Gap of a valence-bond solid of spin 3

An infinite chain repeats the sites A, B, of spins 3, 3. H = Σhᵢ has 3P(6) on AB and P(2) + P(3) + P(4) + P(5) + 2P(6) on BA, where P(J) projects two neighbours on total spin J. Bound the bulk gap Δ.

All bounds are rounded outwards (lower ones down, upper ones up). The percentage width comes from the printed bounds, as does the percentage after “at least”, which is rounded down.

The ground state Ω has n = 1, 5 spin-½ singlets on AB, BA, which caps J at 5, 1, and is unique by the AKLT argument. With x = Sᵢ·Sᵢ₊₁:
AB: J = 0, 1, 2, 3, 4, 5, 6 has x = −12, −11, −9, −6, −2, 3, 9, so h = (x + 12)(x + 11)(x + 9)(x + 6)(x + 2)(x − 3)/2494800
BA: J = 0, 1, 2, 3, 4, 5, 6 has x = −12, −11, −9, −6, −2, 3, 9, so h = (x + 12)(x + 11)(83x⁴ − 422x³ − 3399x² + 522x + 51516)/3742200

Upper bounds. The single mode ΣuᵢSᵢᶻΩ is orthogonal to Ω. Sᵢᶻ raises a bond's total spin J by at most 1, so the bond costs K|uᵢ − uᵢ₊₁|², with K the product of the top J's probability, the mean squared matrix element and the first penalty. Correlations are ⟨SᵢᶻSⱼᶻ⟩ = (Sᵢ+1)(Sⱼ+1)/3 times −n/(n+2) for each bond between.
bond | J: probability | squared element | K | −n/(n+2)
AB | 0: 1/21, 1: 20/147, 2: 10/49, 3: 5/21, 4: 11/49, 5: 22/147 | 5 → 6: 13/22 | 13/49 | −1/3
BA | 0: 3/7, 1: 4/7 | 1 → 2: 5/2 | 10/7 | −5/7
For uᵢ = (−1)ⁱ a cell has energy 332/49 and squared norm 88/3, so Δ ≤ 249/1078. Optimizing a plane wave that alters Ω's matrix-product tensors on 1, 2 sites (16, 184 parameters, 0.1 s) gives Δ ≤ 0.227, 0.170 at a phase per cell of 0. On 1 site, waves with Sᶻ = 0, 1, 2 give 0.227, 0.227, 0.769.

On three sites the penalized spins of the two bonds overlap by 6j symbols. The lowest sectors of h₁ + h₂ with several states in which both bonds can be penalized:
sites | total spin | bond spins | overlaps | least nonzero level
ABA | 3 | 6 × 2,3,4,5,6 | [[5√65/84,√91/42,3√13/154,√143/924,1/924]] | 0.6358
ABA | 4 | 6 × 2,3,4,5,6 | [[√65/12,√1001/66,√195/66,√55/132,1/132]] | (E − 1)³(2904E³ − 17424E² + 25591E − 4719) = 0, E = 0.2146
ABA | 5 | 6 × 2,3,4,5,6 | [[√1430/66,√2002/66,3√10/22,√110/66,1/33]] | 1
ABA | 6 | 6 × 3,4,5,6 | [[√462/33,3√6/11,2√33/33,1/11]] | 1
ABA | 7 | 6 × 4,5,6 | [[2√17/11,√187/22,5/22]] | 1
ABA | 8 | 6 × 5,6 | [[√3/2,1/2]] | 4E² − 24E + 29 = 0, E = (6 − √7)/2
BAB has the same least levels as ABA.
Over all sectors, listed or not, the nonzero levels are at least 0.2146 on ABA and BAB. As H² ≥ Σ(hᵢ + hᵢ₊₁)² − Σhᵢ², and h² is at most its largest weight times h, H² ≥ γH holds with γ, set by AB, equal to 0.2146 + 0.2146 − 3, which is not positive.

Lower bounds. Let εₘ be the least nonzero level of m consecutive terms with open ends. Terms more than 1 apart commute, so their products are ≥ 0, and ‖h‖ ≤ 3. Squaring the block and adding its translates, as Knabe did, then gives Δ ≥ (mεₘ − 3)/(m − 1), which no length below makes positive. More flexibly, a semidefinite program makes Σᵢⱼhᵢhⱼ/(m − |i − j|) − γΣhᵢ/m + Y⊗1 − 1⊗Y ≥ 0 on the block, where Y acts on the excited states of m − 1 terms, within each total spin. Over all translates Y cancels and only distant products are missing, so H² ≥ γH and Δ ≥ γ.
m | largest matrix | εₘ ≥ | its total spin and sites | unknowns in Y | γ | seconds
2 | 7 | 0.2146 | 4, ABA | 6 | fails (≈ −1.1) | 0.08
3 | 33 | 0.1818 | 3, ABAB | 188 | fails (≈ −0.011) | 0.5
4 | 189 | 0.1908 | 4, ABABA | 5778 | 0.141 | 57

What mattered at m = 4. Each version of that inequality is limited by a worst block state (uncertified), whose products at distance 0, 1, … add up to about the best γ, in units of its energy. With Y = 0 it has 14, 36, 36, 14% of its energy on successive terms (averaged over degenerate states), whereas Y forces equal shares, on average over where the block starts.
version | % of its energy in the leading parts of h | products by distance | γ
Y = 0 | BA(2): 56, AB(6): 28, BA(3): 14, BA(4): 2, the rest: <1 | 1.567, −1.952, 0.220, 0.006 | none
no products beyond distance 1 | BA(2): 49, AB(6): 29, BA(3): 19, BA(4): 3, the rest: <1 | 1.577, −1.919 | none
full | BA(2): 62, AB(6): 27, BA(3): 10, BA(4): 1, the rest: <1 | 1.534, −1.659, 0.258, 0.009 | 0.141

So 0.141 ≤ Δ ≤ 0.170, a width of 17% of the upper bound. The bound from the best explicit u above is too high by at least 35%.